Interpolating in the repulsion: masses 1.1, 1 and ∞ and charges −1, −1 and 1

In the 3D continuum (ħ = 1), three particles with masses 1.1, 1 and ∞ and charges −1, −1 and 1 have
H = 5p₁²/11 + p₂²/2 + 1/r₁₂ − 1/r₁₃ − 1/r₂₃.
E is the bottom of the spectrum, with particle 3 fixed.

Final and intermediate bounds are rounded outwards (lower ones down, upper ones up), with their coefficients rounded in the safe direction. Gaps come from the printed bounds.

1. Bazley's bound. Without 1/r₁₂ the ground state is exp(−1.1r₁₃ − r₂₃), at −0.55 − 1/2 = −1.05, and the next level is 3/8 higher. That alone gives E ≥ −1.05. The bare ground state has ⟨r₁₂⟩ = 3/2.2 + 3/2 − (3·1.1² + 7·1.1 + 3·1²)/(2·2.1³) ≤ 2.090, so by Cauchy–Schwarz 1/r₁₂ is at least 1/2.090 times its projector. That lifts this one state and leaves the next level where it is.
E ≥ −1.05 + min(1/2.090, 3/8) = −0.675. Let E(c) be the energy with c/r₁₂ as the repulsion. The same value −0.675 already bounds E(0.784), since (3/8)·2.090 ≤ 0.784, so the rest of the repulsion has gone unused.

2. A coupling at which nothing binds. Below the threshold, the deeper atom's energy, E(c) would be an eigenvalue (HVZ theorem), with an eigenfunction ψ. Following Lieb, take the inner product of its equation with r₁₃ψ. The p₁² term is positive by Hardy's inequality, particle 2's atom minus E(c) is positive, and particle 1's attraction gives minus its coupling. Adding the same for r₂₃ψ, c⟨(r₁₃ + r₂₃)/r₁₂⟩ is less than the sum of the attractive couplings, and it is at least c by the triangle inequality. At c = 1 + 1 = 2 no eigenvalue can lie below the threshold, so E(2) = −0.55.

3. Chords. E(c) is an infimum of linear functions, so it lies above its chords. More is true: after the best dilation a state has √(−⟨H⟩) = (net attraction)/(2√(kinetic energy)), which is linear in c, so their supremum √(−E) is convex and lies below its chords.
On the chord from c = 0 to 2, E = E(1) gives the far end the weight 1/2 = 1/2:
E ≥ −(1/2)·1.05 − (1/2)·0.55 = −0.8,
E ≥ −((1/2)·√1.05 + (1/2)·√0.55)² ≥ −0.7800.
On the chord from c = 0.784 to 2, E = E(1) gives the far end the weight (1 − 0.784)/(2 − 0.784) = 27/152:
E ≥ −(125/152)·0.675 − (27/152)·0.55 = −3969/6080 ≥ −0.6528,
E ≥ −((125/152)·√0.675 + (27/152)·√0.55)² ≥ −0.6519.

4. A trial state. Any state's mean energy bounds E from above. Put r₁₂ = x + y, r₁₃ = x + z, r₂₃ = y + z, with volume r₁₂r₁₃r₂₃ dx dy dz. For the weight exp(−αx − βy − γz), let Π = αβγ. In units of 1/Π³, the overlap (the integral of 1) is 2(α + β + γ)(αβ + αγ + βγ) − 4Π, and the integral of 1/r₁₂ is 2α²β² + (α + β + γ)Π. By parts, ψ = e^(−F) has ⟨p²⟩ = ⟨∇²F⟩/2. Between two exponentials with exponents a, b and a′, b′ at a particle, its p² gives (a + b)(a′ + b′) − (ab′ + a′b)(1 − cos θ), with θ the angle there, and the integral of 1 − cos θ₁ is 4α²(β + γ). Take ψ = φ + 0.9χ, with φ = exp(3r₁₂ − 8r₁₃ − 13r₂₃) and χ = exp(r₁₂ − 13r₁₃ − 4r₂₃).
φ² has (α, β, γ) = (10, 20, 42), Π = 8400 and overlap 2·72·1460 − 4·8400 = 176640. 1/r₁₂ gives 2·200² + 604800 = 684800, 1/r₁₃ gives 2·420² + 604800 = 957600 and 1/r₂₃ gives 2·840² + 604800 = 2016000.
Then p₁² gives −3·684800 + 8·957600 = 5606400 and p₂² gives −3·684800 + 13·2016000 = 24153600. The kinetic energy is (5/11)·5606400 + (1/2)·24153600 = 160876800/11 and the net attraction is −684800 + 957600 + 2016000 = 2288800.
φχ has (α, β, γ) = (17, 13, 38), Π = 8398 and overlap 2·68·1361 − 4·8398 = 151504. 1/r₁₂ gives 2·221² + 571064 = 668746, 1/r₁₃ gives 2·646² + 571064 = 1405696 and 1/r₂₃ gives 2·494² + 571064 = 1059136. The three 1 − cos θ give 58956, 37180 and 173280.
Then p₁² gives 60·151504 + 47·58956 = 11861172 and p₂² gives 30·151504 + 25·37180 = 5474620. The kinetic energy is (5/11)·11861172 + (1/2)·5474620 = 89416270/11 and the net attraction is −668746 + 1405696 + 1059136 = 1796086.
χ² has (α, β, γ) = (24, 6, 34), Π = 4896 and overlap 2·64·1164 − 4·4896 = 129408. 1/r₁₂ gives 2·144² + 313344 = 354816, 1/r₁₃ gives 2·816² + 313344 = 1645056 and 1/r₂₃ gives 2·204² + 313344 = 396576.
Then p₁² gives −354816 + 13·1645056 = 21030912 and p₂² gives −354816 + 4·396576 = 1231488. The kinetic energy is (5/11)·21030912 + (1/2)·1231488 = 111927744/11 and the net attraction is −354816 + 1645056 + 396576 = 1686816.
Relative to φ², the other two have the weights 1.8·(4200/4199)³ ≈ 1.801286 and 0.81·(175/102)³ ≈ 4.090710. The sums are about 978913 for the norm, 70891400 for the kinetic energy and 12424300 for the attraction.
Multiplying the exponents by λ gives ⟨H⟩ ≤ 72.419λ² − 12.691λ. At λ ≈ 0.08762, E ≤ −12.691²/(4·72.419) ≤ −0.5560.

Result: −0.6519 ≤ E ≤ −0.5560. Relative to the threshold's magnitude, 0.55, the gaps are 89.8% (no repulsion), 21.6% (Bazley), 44.4% (chord from 0), 40.7% (its square-root form), 17.6% (chord from 0.784) and 17.4% (square-root chord from 0.784). A large basis gives −0.5596 (uncertified), 0.0923 above the lower bound and 0.0036 below the upper. The last particle's binding energy is between 0.006 and 0.1019.